Rydberg blockade on a 22-site patch of the triangular lattice, at detuning Δ = 2

22 atoms sit on a triangular grid of spacing 1:
   1   2   3   4
 5   6   7   8   9
  10  11  12  13
14  15  16  17  18
  19  20  21  22
A radius of 1.9 blockades 86 pairs. No such pair may be doubly excited. In units of half the Rabi frequency, H = −Σ σˣᵢ − Δk on the allowed configurations, where k counts excited atoms and Δ = 2. Bound the lowest energy E₀.

Bounds, including those on Hψ/ψ, ⟨k⟩ and the cliques' levels, are rounded outwards (lower ones down, upper ones up). Widths come from the printed bounds.

Keeping the blockade only inside the cliques {1,2}, {3,4,8,9}, {5,6,10,11}, {7,12,13,16}, {14,15,19,20}, {17,18,21,22} enlarges the space, which can only lower the energy. Each clique is then a superatom whose drive grows as √size, with lowest level −(2 + √(4 + 4×4))/2 > −3.237 and −(2 + √(4 + 4×2))/2 > −2.733, so E₀ ≥ −5×3.237 − 2.733 = −18.918.

Off-diagonal elements are ≤ 0, so E₀ ≥ min Hψ/ψ for any ψ > 0 (Barta). The N(k) configurations with k excitations leave at most F(k) atoms free to be excited. Take ψ = 0.86ᵏ. Then Hψ/ψ (last column) is lowest for an excited set that leaves the most free:
k | N | such a set | its free atoms | F | −k/0.86 − 2k − 0.86F ≥
0 | 1 | {} | {1…22} | 22 | −18.92
1 | 22 | {1} | {3,4,8,9,11…22} | 16 | −16.93
2 | 145 | {1,3} | {11,13…22} | 11 | −15.79
3 | 344 | {1,11,19} | {3,4,9,13,18,21,22} | 7 | −15.51
4 | 267 | {1,3,11,19} | {13,18,21,22} | 4 | −16.1
5 | 42 | {1,3,11,13,19} | {21} | 1 | −16.68
6 | 2 | {1,3,11,13,19,21} | {} | 0 | −18.98
So this ψ gives E₀ ≥ −18.98. From above, ψ = 5.7ᵏ weights the rows by N×32.49ᵏ, mostly k = 4 (7.1%), k = 5 (36.4%) and k = 6 (56.2%). The unrounded weights give ⟨k⟩ ≥ 5.485, so E₀ ≤ −(2 + 2/5.7)⟨k⟩ ≤ −12.89.

Now let ψ be any function of k. Barta gives E₀ ≥ −16.24 if every ratio r(k) = ψ(k+1)/ψ(k) has F(k)r(k) ≤ 16.24 − 2k − k/r(k−1). Rounding each down:
  r(0) = 16.24/22 → 0.738
  r(1) = (16.24 − 2 − 1/0.738)/16 → 0.805
  r(2) = (16.24 − 4 − 2/0.805)/11 → 0.886
  r(3) = (16.24 − 6 − 3/0.886)/7 → 0.979
  r(4) = (16.24 − 8 − 4/0.979)/4 → 1.038
  r(5) = (16.24 − 10 − 5/1.038)/1 → 1.423
and finally 16.24 − 12 − 6/1.423 ≈ 0.024 ≥ 0. This is a tridiagonal eigenproblem with squared off-diagonals (k+1)F(k) = 22, 32, 33, 28, 20, 6. Rayleigh's upper bound replaces F(k) by its mean (k+1)N(k+1)/N(k), giving 22, 2²×145/22 ≈ 26.4, 3²×344/145 ≈ 21.4, 4²×267/344 ≈ 12.4, 5²×42/267 ≈ 3.93, 6²×2/42 ≈ 1.71.

Or each excited atom brings its own factor:
atoms | neighbours | factor | true occupation ≈
1, 4, 19, 22 | 1: {2,5,6,7,10} | 0.99 | 0.42
5, 9, 14, 18 | 5: {1,2,6,10,11,14} | 0.62 | 0.01
2, 3, 20, 21 | 2: {1,3,5,6,7,8,11} | 0.99 | 0.41
6, 8, 15, 17 | 6: {1,2,3,5,7,10,11,12,15} | 0.62 | 0.001
10, 13 | 10: {1,5,6,7,11,14,15,16,19} | 0.99 | 0.40
7, 16 | 7: {1,2,3,4,6,8,10,11,12,13,16} | 0.62 | 0.0002
11, 12 | 11: {2,5,6,7,8,10,12,14,15,16,17,20} | 0.99 | 0.41
Of the 823 configurations, none is worse than the first of these three:
  none excited, all free: −12×0.99 − 10×0.62 ≥ −18.080
  {5,7,9,15,17} excited, none free: −10 − 5/0.62 ≥ −18.065
  {1,3,11,13,19,21} excited, none free: −12 − 6/0.99 ≥ −18.061
So E₀ ≥ −18.080, against −18.98 with one factor.

Barta's and Rayleigh's bounds, each optimized separately, with parameters counted after symmetry and widths relative to the 2.5555 that driving provably gains below −12:
  ψ(k), from the two tridiagonal eigenvalues (6 parameters): [−16.2361, −13.2446], 117%
  a factor per excited atom (7 parameters): [−18.0667, −14.0516], 157%
  × a function of k (12 parameters): [−15.8321, −14.0763], 69%
  × a factor per free atom (19 parameters, 0.2 s): [−14.9152, −14.5038], 16%
  × pair factors at distance 2 in the blockade graph (48 parameters, 0.4 s): [−14.6652, −14.5328], 5.2%
  eigenvector (all 823 configurations): [−14.5556, −14.5555]

Eigenvectors also give E₀ ≥ −13.3431 at Δ = 1.75 and −15.8254 at 2.25. By concavity in Δ, the ground state's ⟨k⟩ lies between 4(14.5555 − 13.3431) = 4.8496 and 4(15.8254 − 14.5555) = 5.0796.